# Onsager's bound, improved by the squares of the random-phase approximation: the out-of-plane π electrons of the singlet [CH]N=C=N with its C3–N4 bond stretched to 1.45 Å

The singlet C₂H₂N₂ (SMILES [CH]N=C=N, with its heavy atoms numbered from the left), with its C3–N4 bond stretched from 1.22 to 1.45 Å. Bond lengths in Å: C1–N2 1.26; N2–C3 1.22. We keep 4 electrons in 4 localized RHF/6-31G orbitals, and freeze the other 24. Filled in the mean field: 1 = π(C1–N2), 2 = π(C3–N4). Empty: 3 = π*(C1–N2), 4 = π*(N2–C3–N4). The exchange integrals (pq|pq) listed below are rounded up, to keep the repulsion positive.

H = Σ h_pq E_pq + ½ Σ (pq|rs) (E_pq E_rs − δ_qr E_ps), where E_pq = a†_p↑ a_q↑ + a†_p↓ a_q↓. It is defined by these rounded integrals, in millihartree, with h_pq = h_qp and (pq|rs) = (qp|rs) = (rs|pq). Any others are zero.
h11 = −1610, h22 = −1400, h33 = −916, h44 = −1204, h12 = −76, h13 = 154, h14 = −7, h23 = −23, h24 = 40, h34 = −62
(11|11) = 552, (11|22) = 239, (11|33) = 411, (11|44) = 369, (22|22) = 507, (22|33) = 180, (22|44) = 429, (33|33) = 553, (33|44) = 245, (44|44) = 505
(12|12) = 12, (13|13) = 85, (14|14) = 66, (23|23) = 15, (24|24) = 122, (34|34) = 16
(11|12) = −3, (11|13) = −87, (11|14) = 87, (11|23) = −16, (11|24) = −72, (11|34) = −52, (22|12) = 10, (22|13) = −33, (22|14) = −51, (22|23) = 48, (22|24) = 84, (22|34) = 30, (33|12) = −22, (33|13) = 57, (33|14) = 62, (33|23) = −45, (33|24) = −36, (33|34) = −28, (44|12) = 31, (44|13) = −67, (44|14) = −43, (44|23) = 22, (44|24) = −39, (44|34) = 3
(12|13) = −8, (12|14) = −19, (12|23) = 1, (12|24) = −23, (12|34) = 3, (13|14) = −22, (13|23) = −16, (13|24) = 14, (13|34) = 18, (14|23) = −7, (14|24) = 6, (14|34) = −26, (23|24) = 26, (23|34) = 6, (24|34) = 18

Proved bounds are rounded outwards, the gaps between them come from the printed numbers, and a number after “at most” is rounded up. Means, estimates and other approximate numbers below are rounded one at a time, so a list of them can miss its exact total in the last digit, and one that shows as zero may just be small. The bounds and gains that are used to compare choices come from unrounded coefficients, so a proof with rounded ones can differ from them. Choices that are combined are tuned again together, so their gains do not simply add.

The aim is to bound the lowest energy E of 4 electrons from below, by writing H as nonnegative operators plus a one-electron operator. Write E12 for E_pq with p = 1 and q = 2, n1 = E11, T12 = E12 + E21 and |A|² = A†A.

## The repulsion as a sum of squares

Measure the densities from their mean-field values: δn1 = n1 − 2, δn2 = n2 − 2, δn3 = n3 and δn4 = n4. Let X_pq be δn_p for p = q and T_pq for p < q, and W = ½ Σ (pq|rs) X_pq X_rs, summed over p ≤ q and r ≤ s. Then H − W = Σ h_pq E_pq + J − S. Here J is the mean field's Hartree potential less its Hartree energy, and S = ½ Σ (pr|rq) E_pq is the self-interaction:
J = −3074 + 1582 n1 + 1492 n2 + 1182 n3 + 1596 n4 + 14 T12 − 240 T13 + 72 T14 + 64 T23 + 24 T24 − 44 T34
S = 357.5 n1 + 328 n2 + 334.5 n3 + 354.5 n4 − 1.5 T12 − 27.5 T13 + 19.5 T14 + 6.5 T23 + 16 T24 − 10.5 T34

Completing the square in each X in turn (a Cholesky factorization) writes W as a sum of squares of Hermitian operators, whose weights are all positive: δn1 276, δn2 202, δn3 123, δn4 37, T12 1.5, T13 5.5, T14 1.9, T23 0.37, T24 3.8, T34 0.46. Dropping W, as Onsager did, leaves
H ≥ −3074 − 385.5 n1 − 236 n2 − 68.5 n3 + 37.5 n4 − 60.5 T12 − 58.5 T13 + 45.5 T14 + 34.5 T23 + 48 T24 − 95.5 T34
A one-electron operator is least when the lowest eigenvectors of its matrix are filled with two electrons each. Its eigenvalues, rounded down, are −417.6, −244.7, −94.5 and 104.1, so E ≥ −3074 − 2·417.6 − 2·244.7 = −4398.6. Here and below, weights and slacks are shown rounded, but the weights' signs and the bounds on the eigenvalues were checked in exact arithmetic.

## A trial state

H is small enough to diagonalize numerically, so we use the ground state and its energy to choose a short trial state, allowing up to seven configurations and 26 determinants in all. For an upper bound, mix these configurations, where |20↑↓⟩ means a†_1↑ a†_1↓ a†_3↑ a†_4↓ acting on the vacuum, and so on:
φ1 = |2200⟩
φ2 = |2002⟩
φ3 = |0220⟩
φ4 = |20↑↓⟩ − |20↓↑⟩
φ5 = |0202⟩
φ6 = |2↑0↓⟩ − |2↓0↑⟩
φ7 = |↑↓20⟩ − |↓↑20⟩
The determinant |2200⟩ has the energy −2·1610 − 2·1400 + 552 + 507 + 4·239 − 2·12 = −4029. By the Slater–Condon rules, the lower triangle of ⟨φi|H + 4029|φj⟩ is
φ1: 0
φ2: 122, 802
φ3: 85, 0, 1147
φ4: 52, −282, 0, 1822
φ5: 66, 12, 16, 0, 1305
φ6: −2, −248, 0, −14, 38, 892
φ7: 32, 0, −188, −16, 0, −36, 2146
Take ψ = 50 φ1 − 9 φ2 − 4 φ3 − 3 φ4 − 2 φ5 − 2 φ6 − φ7. Then ⟨ψ|H + 4029|ψ⟩ = −89830 and ⟨ψ|ψ⟩ = 2629, so E ≤ −4029 − 89830/2629 ≤ −4063.1.

## Where the slack is

Dropping W treats every X as if it could stay at zero. But in |2200⟩ a transition density T_ia, from an orbital i to an emptier orbital a, has ⟨T_ia²⟩ = n_i − n_a, so the loss should be near ½ Σ (n_i − n_a)(ia|ia) = 85 + 66 + 15 + 122 = 288. The bounds are in fact about 335.5 apart, of which ⟨W⟩ in ψ is 237.6, and 97.9 is the one-electron operator's mean in ψ above its minimum.

## Squares that nearly vanish on the ground state

The de-excitation E_ia gives zero on the mean-field state, so a square built around it wastes little. With a little T_ia added, w E_ia + c T_ia = (w + c) E_ia + c E_ai has the form of an annihilation operator of the random-phase approximation. For any C = Σ c_pq X_pq and w > 0,
|w E_ia + C|²/w = w E_ai E_ia + ½ (T_ia C + C T_ia) + C²/w + ½ [E_ai − E_ia, C].
The two middle terms come out of W. The commutator is a one-electron operator, by [E_pq, E_rs] = δ_qr E_ps − δ_ps E_rq. The first term has to be paid for by the gap between the two orbitals' levels, which are the coefficients of n_i and n_a in the bound on H above. The operator E_ai E_ia is at most 2, and vanishes if a is empty or i is full, so for any split w = u + v with u, v ≥ 0,
2u (2 − n_i) + 2v n_a − w E_ai E_ia ≥ 0.
Subtracting this from H raises level i by 2u and lowers level a by 2v. For an estimate take C = c T_ia alone. It uses up the term ½ K T_ia² of W, where K = (ia|ia), when c + c²/w = K/2, and its commutator c (n_a − n_i) then gains c for each electron that i has more than a. The levels meet when 2w + 2c reaches their gap Δ, which gives c = KΔ/(2K + 2Δ).

| excitation i → a | K | Δ | c | w | estimated gain |
| --- | --- | --- | --- | --- | --- |
| 1 → 3 | 85 | 317 | 33.5 | 125 | 67 |
| 1 → 4 | 66 | 423 | 28.5 | 183 | 57 |
| 2 → 3 | 15 | 167.5 | 7 | 77 | 14 |
| 2 → 4 | 122 | 273.5 | 42 | 95 | 84 |

Excitations that share an orbital have to share its distance from the Fermi level, so begin with the best set that share none, leaving out any that gains under a tenth as much as the largest. That is 1 → 3 and 2 → 4, for an estimated gain of 151. Once T_ia² is used up, W can stay positive only if its other terms with T_ia go too. So each further X_pq enters C with about (ia|pq)/(1 + 2c/w), less whatever any other squares already take of that coupling. Since all the levels have to fit around one Fermi level, we take w and its split into u and v from a numerical optimization of every coefficient, and then tune them to suit this rule for C.

For 1 → 3 take u = 55 and v = 0:
220 − 110 n1 − 55 E31E13 ≥ 0
|55 E13 + C13|²/55 ≥ 0, with C13 = 28 T13 − 41.6 δn1 − 18.3 δn2 + 29.1 δn3 − 32.4 δn4 − 3.5 T12 − 11.1 T14 − 8.5 T23 + 3.9 T24 + 8.5 T34
½ [E31 − E13, C13] = −28 n1 + 28 n3 + 4.25 T12 − 35.35 T13 − 4.25 T14 − 1.75 T23 − 5.55 T34

For 2 → 4 take u = 0 and v = 28:
56 n4 − 28 E42E24 ≥ 0
|28 E24 + C24|²/28 ≥ 0, with C24 = 29.5 T24 − 21.3 δn1 + 27.8 δn2 − 12.9 δn3 − 11.1 δn4 − 7.2 T12 + 2 T13 + 2.4 T14 + 8.7 T23 + 5.4 T34
½ [E42 − E24, C24] = −29.5 n2 + 29.5 n4 − 1.2 T12 − 3.6 T14 − 2.7 T23 + 19.45 T24 + 4.35 T34

Subtract all these nonnegative operators from H. An exact Cholesky factorization confirms that what remains of W is still a sum of squares. Its terms in the T_ia² are roughly
0.10 T13² + 31 T14² + 3.5 T23² + 0.14 T24²
Dropping it leaves
H ≥ −3294 − 247.5 n1 − 206.5 n2 − 96.5 n3 − 48 n4 − 63.55 T12 − 23.15 T13 + 53.35 T14 + 38.95 T23 + 28.55 T24 − 94.3 T34
Its eigenvalues, rounded down, are −311.2, −193.6, −130.9 and 37.1, so E ≥ −3294 − 2·311.2 − 2·193.6 = −4303.6.

The lower bound is at most 240.5 below the upper bound. Evaluating each nonnegative part in ψ shows where that slack lies.

| part | slack |
| --- | --- |
| the bound on E31E13 | 1.0 |
| the square for 1 → 3 | 26.4 |
| the bound on E42E24 | 2.1 |
| the square for 2 → 4 | 36.4 |
| what remains of W | 65.6 |
| the one-electron part | 108.9 |
| rounding of the total and of the rows above | 0.1 |

## What to add next

- A square for another excitation takes its exchange integral out of W, but competes for the same gaps.
- The bound on E_ai E_ia is loose when both electrons have moved from i to a. Squares of pair operators can put that slack to use. A plain square leaves a loss of K − 2c = K²/(K + Δ), which is roughly twice the pair's true correlation energy, so they should win back about half of that.
- Any sum q of the δn is an integer, so q(q + 1) ≥ 0 and q(q − 1) ≥ 0. Subtracting a multiple of the first spends some of W to lower those orbitals' levels, and of the second to raise them, which can leave more room for u and v.
- A leftover term in T_ia lets the one-electron part mix i and a without paying any repulsion. Centring the squares on another density adds that density's potential, which can cancel the term.

With every coefficient optimized numerically, the inequalities used so far would give about −4294.0. The table has a selection of candidates. The last column is how much each candidate would add to that, optimized in the same way (computed, not proved).

| candidate | evidence | gain |
| --- | --- | --- |
| a square for 1 → 4 | what remains of W's T14² term is 54 in ψ, and level 4 is now 200 above level 1 | 7.3 |
| a square for 2 → 3 | what remains of W's T23² term is 7 in ψ, and level 3 is now 110 above level 2 | 19.1 |
| pair squares for 1 → 3 | ½ K²/(K + Δ) ≈ 9.0 | 15.7 |
| pair squares for 2 → 4 | ½ K²/(K + Δ) ≈ 18.8 | 13.3 |
| an upward shift of levels 1 and 3 | now at −248 and −97 | 2.4 |
| a downward shift of levels 2 and 4 | now at −207 and −48 | 2.5 |
| new centres | T14 has the coefficient 53, and level 4 is now 200 above level 1 | 75.9 |

Go through the best candidates in order of gain, keeping each that still adds enough to those already kept, up to three now and two more in a second and last round. What counts as enough is set afresh in each round, from its best gain and the distance to the upper bound. Take new centres and a square for 2 → 3, for a bound of about −4204.5. We also tried pair squares for 1 → 3 on top of the two taken, but the gain was only 6.4.

After that the others would add: a square for 1 → 4, 30.0; pair squares for 1 → 3, 6.4; pair squares for 2 → 4, 9.5; an upward shift of levels 1 and 3, 0.8; a downward shift of levels 2 and 4, 0.9.

Take a square for 1 → 4 as well, for a bound of about −4174.5.

## The improved proof

Start again from Onsager's form of H, with new weights and with operators D in place of the C. The weights are found as before, and the D follow the same rule as the C. With that rule and the rounding, the proof can fall short of the optimized bound.

For 1 → 3 take u = 37 and v = 0:
148 − 74 n1 − 37 E31E13 ≥ 0
|37 E13 + D13|²/37 ≥ 0, with D13 = 24.5 T13 − 32 δn1 − 17 δn2 + 27 δn3 − 29 δn4 − 4 T12 − 5.5 T14 − 6.9 T23 + 2.8 T24 + 6 T34
½ [E31 − E13, D13] = −24.5 n1 + 24.5 n3 + 3.45 T12 − 29.5 T13 − 3 T14 − 2 T23 − 2.75 T34

For 2 → 4 take u = 0 and v = 41:
82 n4 − 41 E42E24 ≥ 0
|41 E24 + D24|²/41 ≥ 0, with D24 = 32.8 T24 − 26 δn1 + 32 δn2 − 14 δn3 − 14 δn4 − 8 T12 + 3.2 T13 + 1.7 T14 + 9.4 T23 + 7 T34
½ [E42 − E24, D24] = −32.8 n2 + 32.8 n4 − 0.85 T12 − 4 T14 − 3.5 T23 + 23 T24 + 4.7 T34

For 2 → 3 take u = 0 and v = 7:
14 n3 − 7 E32E23 ≥ 0
|7 E23 + D23|²/7 ≥ 0, with D23 = 2.3 T23 − 4 δn1 + 12 δn2 − 12 δn3 + 7 δn4 + T12 − 1.3 T13 − 0.9 T14 + 1.6 T24 + 2 T34
½ [E32 − E23, D23] = −2.3 n2 + 2.3 n3 + 0.65 T12 + 0.5 T13 + 12 T23 − T24 + 0.8 T34

For 1 → 4 take u = 27 and v = 0:
108 − 54 n1 − 27 E41E14 ≥ 0
|27 E14 + D14|²/27 ≥ 0, with D14 = 18.8 T14 + 33 δn1 − 23 δn2 + 28 δn3 − 20 δn4 − 8 T12 − 4 T13 − 3.5 T23 + 1.1 T24 − 10 T34
½ [E41 − E14, D14] = −18.8 n1 + 18.8 n4 − 0.55 T12 + 5 T13 + 26.5 T14 − 4 T24 − 2 T34

To recentre, replace each X by X − x in the D and in what remains of W, and each E_ia in its square by E_ia − x_ia/2. These squares stay nonnegative, and the commutators don't change. The x are tuned numerically along with the weights, and x_ia tends to have the opposite sign to the leftover coefficient of T_ia:
−0.18 for δn1, −0.22 for δn2, 0.18 for δn3, 0.2 for δn4, 0.36 for T12, 0.08 for T13, −0.04 for T14, −0.24 for T23, −0.06 for T24, 0.38 for T34
The old squares minus the new ones is linear in the X, and joins the one-electron part. It is Σ (pq|rs) x_pq (X_rs − ½ x_rs) + ½ Σ w x_ia (T_ia − ½ x_ia). That comes to
115.9047 − 27.28 n1 − 38.52 n2 + 31.44 n3 − 9.98 n4 + 7.3 T12 + 35.9 T13 − 22.22 T14 − 15.74 T23 − 35.15 T24 + 5.44 T34

Subtract all these nonnegative operators from H. An exact Cholesky factorization confirms that what remains of W is still a sum of squares. Its terms in the T_ia² are roughly
0.69 T13² + 0.11 T14² + 0.55 T23² + 1.3 T24²
Dropping it leaves
H ≥ −3214.0953 − 241.48 n1 − 239.42 n2 − 77.86 n3 − 106.08 n4 − 55.9 T12 + 1.4 T13 + 3.78 T14 + 12.26 T23 − 5.15 T24 − 90.81 T34
Its eigenvalues, rounded down, are −296.9, −185.2, −183.6 and 0.6, so E ≥ −3214.0953 − 2·296.9 − 2·185.2 = −4178.2953.

The lower bound is at most 115.2 below the upper bound. Evaluating each nonnegative part in ψ shows where that slack lies.

| part | slack |
| --- | --- |
| the bound on E31E13 | 0.7 |
| the square for 1 → 3 | 33.5 |
| the bound on E42E24 | 3.1 |
| the square for 2 → 4 | 25.8 |
| the bound on E32E23 | 0.2 |
| the square for 2 → 3 | 3.9 |
| the bound on E41E14 | 0.8 |
| the square for 1 → 4 | 24.9 |
| what remains of W | 9.8 |
| the one-electron part | 12.4 |
| rounding of the total and of the rows above | 0.1 |

## Result

So, rounding outwards, −4178.3 ≤ E ≤ −4063.1 is proved for this Hamiltonian. The window is 115.2 millihartree wide, against the 34.1 by which the upper bound lies below the mean-field determinant. Diagonalizing in floating point gives E ≈ −4069.7, which isn't part of the proof.

# The same method for the out-of-plane π electrons of the singlet [CH]N=C=N with its C3–N4 bond stretched to 3.00 Å

The singlet C₂H₂N₂ (SMILES [CH]N=C=N, with its heavy atoms numbered from the left), with its C3–N4 bond stretched from 1.22 to 3.00 Å. Bond lengths in Å: C1–N2 1.26; N2–C3 1.22. We keep 4 electrons in 4 localized RHF/6-31G orbitals, and freeze the other 24. Filled in the mean field: 1 = π(C1–N2–C3), 2 = p(N4). Empty: 3 = π*(C1–N2), 4 = π*(N2–C3). The exchange integrals (pq|pq) listed below are rounded up, to keep the repulsion positive.

H = Σ h_pq E_pq + ½ Σ (pq|rs) (E_pq E_rs − δ_qr E_ps), where E_pq = a†_p↑ a_q↑ + a†_p↓ a_q↓. It is defined by these rounded integrals, in millihartree, with h_pq = h_qp and (pq|rs) = (qp|rs) = (rs|pq). Any others are zero.
h11 = −1376, h22 = −1350, h33 = −750, h44 = −902, h13 = 105, h14 = −52, h23 = −1, h24 = −5, h34 = −59
(11|11) = 541, (11|22) = 129, (11|33) = 398, (11|44) = 426, (22|22) = 669, (22|33) = 101, (22|44) = 165, (33|33) = 574, (33|44) = 267, (44|44) = 568
(12|12) = 1, (13|13) = 75, (14|14) = 91, (23|23) = 1, (24|24) = 1, (34|34) = 14
(11|12) = −1, (11|13) = −83, (11|14) = 85, (11|24) = −4, (11|34) = −42, (22|13) = −11, (22|14) = −16, (22|23) = 2, (22|24) = 11, (22|34) = 1, (33|12) = −1, (33|13) = 61, (33|14) = 74, (33|23) = −1, (33|24) = −2, (33|34) = −7, (44|12) = 1, (44|13) = −75, (44|14) = −56, (44|24) = −5, (44|34) = −7
(12|14) = −1, (13|14) = −18, (13|23) = −1, (13|24) = 1, (13|34) = 23, (14|24) = 1, (14|34) = −28

The aim is to bound the lowest energy E of 4 electrons from below, by writing H as nonnegative operators plus a one-electron operator.

## The repulsion as a sum of squares

Measure the densities from their mean-field values: δn1 = n1 − 2, δn2 = n2 − 2, δn3 = n3 and δn4 = n4. Then H − W = Σ h_pq E_pq + J − S.
J = −2936 + 1340 n1 + 1596 n2 + 998 n3 + 1182 n4 − 2 T12 − 188 T13 + 138 T14 + 4 T23 + 14 T24 − 82 T34
S = 354 n1 + 336 n2 + 332 n3 + 337 n4 − 0.5 T12 − 25 T13 + 26 T14 + 0.5 T23 + 2.5 T24 − 16 T34

Completing the square in each X in turn (a Cholesky factorization) writes W as a sum of squares of Hermitian operators, whose weights are all positive: δn1 271, δn2 319, δn3 141, δn4 109, T12 0.49, T13 4.4, T14 5.0, T23 0.47, T24 0.33, T34 0.22. Dropping W, as Onsager did, leaves
H ≥ −2936 − 390 n1 − 90 n2 − 84 n3 − 57 n4 − 1.5 T12 − 58 T13 + 60 T14 + 2.5 T23 + 6.5 T24 − 125 T34
Its eigenvalues, rounded down, are −405.2, −196.6, −89.7 and 70.3, so E ≥ −2936 − 2·405.2 − 2·196.6 = −4139.6.

## A trial state

H is small enough to diagonalize numerically, so we use the ground state and its energy to choose a short trial state, allowing up to seven configurations and 26 determinants in all. For an upper bound, mix these configurations, where |2200⟩ means a†_1↑ a†_1↓ a†_2↑ a†_2↓ acting on the vacuum, and so on:
φ1 = |2200⟩
φ2 = |0202⟩
φ3 = |0220⟩
The determinant |2200⟩ has the energy −2·1376 − 2·1350 + 541 + 669 + 4·129 − 2·1 = −3728. By the Slater–Condon rules, the lower triangle of ⟨φi|H + 3728|φj⟩ is
φ1: 0
φ2: 91, 1119
φ3: 75, 14, 1173
Take ψ = 50 φ1 − 4 φ2 − 3 φ3. Then ⟨ψ|H + 3728|ψ⟩ = −30103 and ⟨ψ|ψ⟩ = 2525, so E ≤ −3728 − 30103/2525 ≤ −3739.9.

## Where the slack is

Dropping W treats every X as if it could stay at zero. But in |2200⟩ a transition density T_ia, from an orbital i to an emptier orbital a, has ⟨T_ia²⟩ = n_i − n_a, so the loss should be near ½ Σ (n_i − n_a)(ia|ia) = 75 + 91 + 1 + 1 = 168. The bounds are in fact about 399.7 apart, of which ⟨W⟩ in ψ is 149.7, and 250.0 is the one-electron operator's mean in ψ above its minimum.

## Squares that nearly vanish on the ground state

| excitation i → a | K | Δ | c | w | estimated gain |
| --- | --- | --- | --- | --- | --- |
| 1 → 3 | 75 | 306 | 30 | 123 | 60 |
| 1 → 4 | 91 | 333 | 35.7 | 131 | 71 |
| 2 → 3 | 1 | 6 | 0.4 | 3 | 1 |
| 2 → 4 | 1 | 33 | 0.5 | 16 | 1 |

Excitations that share an orbital have to share its distance from the Fermi level, so begin with the best set that share none, leaving out any that gains under a tenth as much as the largest. That is 1 → 4 alone, for an estimated gain of 71. Once T_ia² is used up, W can stay positive only if its other terms with T_ia go too. So each further X_pq enters C with about (ia|pq)/(1 + 2c/w), less whatever any other squares already take of that coupling.

For 1 → 4 take u = 72 and v = 0:
288 − 144 n1 − 72 E41E14 ≥ 0
|72 E14 + C14|²/72 ≥ 0, with C14 = 31 T14 + 45 δn1 − 9 δn2 + 39 δn3 − 30 δn4 − T12 − 10 T13 + T24 − 15 T34
½ [E41 − E14, C14] = −31 n1 + 31 n4 − 0.5 T12 + 7.5 T13 + 37.5 T14 − 0.5 T24 − 5 T34

Subtract all these nonnegative operators from H. An exact Cholesky factorization confirms that what remains of W is still a sum of squares. Its terms in the T_ia² are roughly
36 T13² + 1.2 T14² + 0.50 T23² + 0.49 T24²
Dropping it leaves
H ≥ −3224 − 215 n1 − 90 n2 − 84 n3 − 88 n4 − T12 − 65.5 T13 + 22.5 T14 + 2.5 T23 + 7 T24 − 120 T34
Its eigenvalues, rounded down, are −249.5, −187.1, −89.6 and 49, so E ≥ −3224 − 2·249.5 − 2·187.1 = −4097.2.

The lower bound is at most 357.3 below the upper bound.

| part | slack |
| --- | --- |
| the bound on E41E14 | 1.9 |
| the square for 1 → 4 | 18.8 |
| what remains of W | 70.8 |
| the one-electron part | 265.7 |
| rounding of the total and of the rows above | 0.1 |

## What to add next

With every coefficient optimized numerically, the inequalities used so far would give about −4084.9. The table has a selection of candidates. The last column is how much each candidate would add to that, optimized in the same way (computed, not proved).

| candidate | evidence | gain |
| --- | --- | --- |
| a square for 1 → 3 | what remains of W's T13² term is 63 in ψ, and level 3 is now 131 above level 1 | 27.1 |
| a square for 2 → 3 | what remains of W's T23² term is 1 in ψ, and level 3 is now 6 above level 2 | 0.4 |
| a square for 2 → 4 | what remains of W's T24² term is 1 in ψ, and level 4 is now 2 above level 2 | 0.6 |
| pair squares for 1 → 4 | ½ K²/(K + Δ) ≈ 9.8 | 16.0 |
| an upward shift of levels 1 and 4 | now at −215 and −88 | 11.9 |
| a downward shift of level 2 | now at −90 | 217.8 |
| new centres | T13 has the coefficient −66, and level 3 is now 131 above level 1 | 225.1 |

Take new centres, for a bound of about −3859.8. We also tried a downward shift of level 2 on top of that, but the gain was only 14.3.

After that the others would add: a square for 1 → 3, 47.4; a square for 2 → 3, 4.1; a square for 2 → 4, 5.3; pair squares for 1 → 4, 6.0; an upward shift of levels 1 and 4, 0.6; a downward shift of level 2, 14.3.

Take a square for 1 → 3 and a downward shift of level 2 as well, for a bound of about −3788.8.

## The improved proof

Start again from Onsager's form of H, with new weights and with operators D in place of the C.

For 1 → 4 take u = 12 and v = 65:
48 − 24 n1 + 130 n4 − 77 E41E14 ≥ 0
|77 E14 + D14|²/77 ≥ 0, with D14 = 31.9 T14 + 43.2 δn1 − 9.3 δn2 + 43.3 δn3 − 34 δn4 − 0.5 T12 − 5.4 T13 + 0.6 T24 − 14.4 T34
½ [E41 − E14, D14] = −31.9 n1 + 31.9 n4 − 0.3 T12 + 7.2 T13 + 38.6 T14 − 0.25 T24 − 2.7 T34

For 1 → 3 take u = 1 and v = 63:
4 − 2 n1 + 126 n3 − 64 E31E13 ≥ 0
|64 E13 + D13|²/64 ≥ 0, with D13 = 26.2 T13 − 42.2 δn1 − 6.7 δn2 + 36.8 δn3 − 43.8 δn4 − 4.5 T14 − 0.6 T23 + 0.6 T24 + 11.5 T34
½ [E31 − E13, D13] = −26.2 n1 + 26.2 n3 + 0.3 T12 − 39.5 T13 − 5.75 T14 − 2.25 T34

To shift the levels take
224 δn2(δn2 + 1) ≥ 0

To recentre, replace each X by X − x in the D and in what remains of W, and each E_ia in its square by E_ia − x_ia/2. The x are tuned numerically along with the weights, and x_ia tends to have the opposite sign to the leftover coefficient of T_ia:
−0.1 for δn1, −0.08 for δn2, 0.1 for δn3, 0.1 for δn4, 0.02 for T12, 0.08 for T13, −0.08 for T14, −0.56 for T23, −0.6 for T24, 0.18 for T34
The old squares minus the new ones is linear in the X, and joins the one-electron part. It is Σ (pq|rs) x_pq (X_rs − ½ x_rs) + ½ Σ w x_ia (T_ia − ½ x_ia), less 2λ q(x)(q − ½ q(x)) for each shift λ q(q ± 1), where q(x) is q at X = x. That comes to
16.446 − 0.64 n1 − 11.12 n2 + 35.66 n3 + 27.94 n4 + 0.2 T12 + 21.88 T13 − 22.88 T14 − 0.9 T23 − 1.78 T24 + 9.32 T34

Subtract all these nonnegative operators from H. An exact Cholesky factorization confirms that what remains of W is still a sum of squares. Its terms in the T_ia² are roughly
0.20 T13² + 0.068 T14² + 0.49 T23² + 0.49 T24²
Dropping it leaves
H ≥ −2523.554 − 306.54 n1 − 325.12 n2 − 200.54 n3 − 190.96 n4 − 1.3 T12 − 3.82 T13 + 4.27 T14 + 1.6 T23 + 4.97 T24 − 110.73 T34
Its eigenvalues, rounded down, are −326.4, −306.7, −305.5 and −84.8, so E ≥ −2523.554 − 2·326.4 − 2·306.7 = −3789.754.

The lower bound is at most 49.9 below the upper bound.

| part | slack |
| --- | --- |
| the bound on E41E14 | 1.1 |
| the square for 1 → 4 | 18.0 |
| the bound on E31E13 | 0.5 |
| the square for 1 → 3 | 17.1 |
| 224 δn2(δn2 + 1) | 0.0 |
| what remains of W | 7.9 |
| the one-electron part | 5.1 |
| rounding of the total and of the rows above | 0.2 |

## Result

So, rounding outwards, −3789.8 ≤ E ≤ −3739.9 is proved for this Hamiltonian. The window is 49.9 millihartree wide, against the 11.9 by which the upper bound lies below the mean-field determinant. Diagonalizing in floating point gives E ≈ −3740.6, which isn't part of the proof.